The vertical singlet–triplet gap of HNP⁻, by partitioning

HNP⁻ lies in the yz plane, with z pointing from N to P and H on the +y side. It has N–H = 1.03 Å, N–P = 1.66 Å and ∠HNP = 114°. Ĥ is the Coulomb Hamiltonian of 12 electrons (12 more are frozen) in 9 orbitals: 6a′² 7a′² 8a′² 9a′² 2a″² 10a′¹ 3a″¹ of Hartree–Fock (ROHF) in aug-cc-pVDZ, and the 2 virtual combinations closest to the STO-3G space. Its rounded integrals define a finite-basis problem, not the continuum one. Energies are in mEh, with totals counted from E(ROHF) = −395.726 Eh. The spin-averaged Fock levels are 6a′ −864 (65% on N), 7a′ −483 (52% on P), 8a′ −296 (47% on N), 9a′ −193 (64% on N), 2a″ −180 (69% on N), 10a′ 99 (90% on P), 3a″ 131, 11a′ 715 (56% on P) and 12a′ 865 (48% on H). Percentages are uncertified weights of orbitals on atoms and, below, of vectors in excitations i → a of the ROHF determinant (only the largest are listed). The active orbitals are then relaxed to minimize the mean energy of the two states below (CASSCF), and keep their names.

Bound G = E(triplet) − E(singlet) between the lowest states of each spin in these orbitals (labels in Cs), from growing sets of perturbatively selected configurations. Bounds are rounded outwards. Widths are taken from the printed bounds; other table entries, intermediate steps and diagnostics use unrounded values.

As an exception, the bounds on G come from the printed bounds on the two energies. The Ritz bound U is rounded up.

Each set starts from the heaviest configuration in its spin's lowest state, as found by an untimed diagonalization. The kept configurations give a Ritz bound U, with residual r. Replacing Ĥ's block among the others by anything smaller gives a lower bound, as a small Schur complement. Two choices are a flat floor q, and a scaled diagonal U + κ(D − U), with D each configuration's mean energy. The best q and κ are found from that whole block, and proved by Cholesky factorizations. For small r, the scaled bound is usually about U − e₂/κ, where e₂ = Σr²/(D − U) is the second-order correction.

The singlet (1316 ¹A′ states) starts from 3a″ → 10a′. Its largest second-order terms are 23.0 (2a″² → 10a′ 3a″), 22.7 (9a′ 2a″ → 10a′ 11a′) and 6.17 (8a′ 2a″ → 10a′ 12a′). With a residual norm of 381.35 and q = 27, the flat bound is 22.91 − √(4.09² + 381.35²) ≈ −358.5.
kept | ms | U | ‖r‖ | q | flat bound | e₂ | κ | scaled bound | state that limits κ
1 | 3300 | 18.9 | 381 | 27 | −358.5 | 123 | 0.04 | −334.6 | 80% 10a′ → 3a″
7 | 2000 | −18.9 | 311 | 153 | −259.8 | 59.8 | 0.44 | −134.5 | 71% 2a″ → 10a′
24 | 1100 | −49.6 | 224 | 154 | −217.1 | 27.9 | 0.50 | −103.5 | 70% 9a′ → 3a″
87 | 1300 | −71.8 | 110 | 421 | −113.9 | 5.16 | 0.61 | −81.4 | 22% 10a′ 3a″ → 12a′²
242 | 1300 | −75.6 | 58.3 | 495 | −85.3 | 1.27 | 0.66 | −77.9 | 12% 8a′ 10a′ → 3a″ 12a′
592 | 2400 | −76.81 | 21.6 | 779 | −77.43 | 0.153 | 0.68 | −77.06 | 20% 7a′ 10a′ 3a″ → 11a′ 12a′²
With 242 kept, the scaled bound is 0.93 under the uncertified −76.975, and the flat one 8.3.

The triplet (1722 ³A″ states) starts from ROHF's occupations. Its largest second-order terms are 12.4 (9a′ 2a″ → 3a″ 11a′), 6.88 (2a″ → 3a″) and 5.39 (9a′² → 11a′²). With a residual norm of 345.93 and q = 72, the flat bound is 43.69 − √(28.31² + 345.93²) > −303.5.
kept | ms | U | ‖r‖ | q | flat bound | e₂ | κ | scaled bound | state that limits κ
1 | 4800 | 15.4 | 346 | 72 | −303.5 | 95.9 | 0.25 | −195.7 | 73% 9a′ → 10a′
6 | 4800 | −3.4 | 315 | 171 | −252.9 | 64.9 | 0.45 | −131.0 | 64% 8a′ → 10a′
36 | 4600 | −22.6 | 261 | 180 | −208.4 | 38.1 | 0.50 | −94.7 | 76% 8a′ → 10a′
107 | 3400 | −51.6 | 131 | 367 | −101.3 | 8.77 | 0.57 | −68.0 | 43% 10a′ → 12a′
305 | 4300 | −58.1 | 78.0 | 437 | −74.3 | 2.35 | 0.67 | −62.0 | 46% 2a″ 3a″ → 10a′ 11a′
775 | 6200 | −60.26 | 28.6 | 443 | −62.20 | 0.289 | 0.69 | −60.71 | 44% 2a″ 3a″ → 10a′ 11a′
With 305 kept, the scaled bound is 1.4 under the uncertified −60.558, and the flat one 14. Plain U − e₂ is no bound: with 107 kept it gives −60.37, above that −60.558. Ignoring the signs outside the kept 305, as Gershgorin's discs do, would cut κ from 0.67 to −0.45.

Factorizations show that no other symmetry of either spin in this space falls below its bound. Row by row, with the better lower bound, G lies in [−214.6, 350.0], [−112.1, 131.1], [−45.1, 80.9], [3.8, 29.8], [13.6, 19.8] and [16.10, 16.80]. The last is [0.438, 0.458] eV, with a width of 4.3% of the uncertified |G| = 16.42 mEh. In this space the singlet is lower, as row 4 is the first to show, although the starting configurations, 3.5 apart, have the opposite order.

Varying ∠HNP, with new orbitals and about 45% kept:
∠HNP | singlet | energy | triplet | energy | G
90° | ¹A′, 91% 3a″ → 10a′ | [−70.07, −69.77] | ³A″, 93% ROHF's occupations | [−52.21, −51.77] | [17.56, 18.30]
114° | ¹A′, 90% 3a″ → 10a′ | [−77.06, −76.81] | ³A″, 92% ROHF's occupations | [−60.71, −60.26] | [16.10, 16.80]
130° | ¹A′, 89% 3a″ → 10a′ | [−67.04, −66.75] | ³A″, 91% ROHF's occupations | [−56.97, −56.54] | [9.78, 10.50]
150° | ¹A′, 88% 3a″ → 10a′ | [−45.09, −44.83] | ³A″, 90% ROHF's occupations | [−46.45, −46.08] | [−1.62, −0.99]
170° | ¹A′, 85% 3a″ → 10a′ | [−24.72, −24.47] | ³A″, 90% ROHF's occupations | [−35.78, −35.52] | [−11.31, −10.80]

So G falls at each step from 90° to 170°, and it has opposite signs at 130° and 150°.